Heat-bath dynamics of sequences of 4 letters with forbidden neighbours

Each site of an infinite chain holds one of a, b, c, d. There may be no string ad, bd, cc, da, db or dd. All allowed configurations have equal weight. At rate 1 each site is redrawn given all the others. Bound the generator's gap Δ in equilibrium.

All bounds are rounded outwards (lower ones down, upper ones up). The percentage width comes from the printed bounds, as does the percentage after “at least”, which is rounded down.

Minus the generator is H = Σhᵢ, with projectors hᵢ = 1 − (conditional average over site i). In each context, with a dot for that site, the odds of a:b:c:d are
1:1:1:0 in a·a a·b b·a b·b
1:1:0:0 in a·c b·c c·a c·b
1:1:0:1 in c·c
Elsewhere its value is forced.
The moves connect all fillings of 4 or more sites, so only constants are invariant.

H² is H plus anticommutators, and only nearby ones can be negative. They obey {hᵢ,hⱼ} ≥ −c(hᵢ + hⱼ), with c the largest canonical correlation below 1 between the two sites, given the rest. The leading cases, one for each nonzero value:
context | joint weights | c²
a··a | [[1,1,1,0], [1,1,1,0], [1,1,0,0], [0,0,0,0]] | 1/9
a··c | [[1,1,0,0], [1,1,0,0], [1,1,0,1], [0,0,0,0]] | 2/9
So c ≤ 0.472: H² ≥ (1 − 2c)H gives Δ ≥ 0.056.

The transfer matrix on a, b, c, d is [[1,1,1,0], [1,1,1,0], [1,1,0,1], [0,0,1,0]]. From x(x³ − 2x² − 3x + 2) = 0 its top eigenvalue is 2.814, with eigenvector (1, 1, 0.8136, 0.2892). Unrounded, these give P(aa) = 0.12945, P(ab) = 0.12945, P(ac) = 0.10532, P(ba) = 0.12945, P(bb) = 0.12945, P(bc) = 0.10532, P(ca) = 0.10532, P(cb) = 0.10532, P(cd) = 0.03046, P(dc) = 0.03046.

Upper bounds. A test function Σₓe^(ikx)uₓ gives Δ ≤ f/S, its Dirichlet form over its variance, per site. Below, [w] is 1 where the string w occurs and 0 elsewhere. For u = [c] − [d] at k = π, f sums probability × rate × |change|² over one direction of each move that contributes: (d→a) 0.0305 × 1/3 × 1; (d→b) 0.0305 × 1/3 × 1; a(c→a)a 0.0460 × 1/3 × 1; a(c→a)b 0.0460 × 1/3 × 1; a(c→b)a 0.0460 × 1/3 × 1; a(c→b)b 0.0460 × 1/3 × 1; b(c→a)a 0.0460 × 1/3 × 1; b(c→a)b 0.0460 × 1/3 × 1; b(c→b)a 0.0460 × 1/3 × 1; b(c→b)b 0.0460 × 1/3 × 1. S is the Fourier sum of the covariances at all distances, and both come from unrounded values. The best few distinct bounds from each length of string, with k the best multiple of π/2 or π/3 for each u:
u | mean | covariance at distance 0, 1, … | k | S | f | Δ ≤
[c] | 0.241 | 0.183, −0.0581, 0.0332 | π | 0.42308 | 0.12269 | 0.290
[d] | 0.0305 | 0.0295, −0.000928, 0.00292 | π | 0.04105 | 0.02030 | 0.495
[a] − [c] | 0.123 | 0.590, −0.0964, 0.0645 | π | 1.0185 | 0.46324 | 0.455
[c] − [d] | 0.211 | 0.227, −0.105, 0.0508 | π | 0.632 | 0.143 | 0.227
[ac] | 0.105 | 0.0942, −0.0111, 0.00221 | π | 0.12674 | 0.11908 | 0.940
[cd] | 0.0305 | 0.0295, −0.000928, 0.00292 | π | 0.04105 | 0.02030 | 0.495
Optimizing u on 2, 3, 4, 5 sites (6, 18, 50, 142 parameters, 0.1 s) gives Δ ≤ 0.2193, 0.2169, 0.2168, 0.2168 at k = π.

Lower bounds. Let εₘ be the least nonzero level of m consecutive terms with the worst fixed boundary. Terms more than 1 apart commute, so their products are ≥ 0, and ‖h‖ ≤ 1. Squaring the block and adding its translates, as Knabe did, then gives Δ ≥ (mεₘ − 1)/(m − 1). Gosset and Mozgunov's weights j(m + 1 − j) on the terms give (35/32)(ε₅ − 1/7) at m = 5. A semidefinite program also finds a γ for which H² − γH splits into positive m-term pieces and positive distant products, so Δ ≥ γ.
m | largest matrix | εₘ ≥ | that boundary | Knabe | Gosset–Mozgunov | unknowns in the program | γ | seconds
2 | 8 | 0.5285 | a…c | 0.057 | 0.057 | 19 | 0.0571 | 0.07
3 | 23 | 0.4071 | c…c | 0.110 | 0.148 | 212 | 0.204 | 0.1
4 | 64 | 1/3 | c…c | 1/9 | 10/63 | 1859 | 0.2129 | 3
5 | 181 | 0.3117 | a…c | 0.139 | 0.184 | – | not run | 0.1

So 0.2129 ≤ Δ ≤ 0.2168, a width of 1.8% of the upper bound. The level ε₅ exceeds Δ by at least 43%.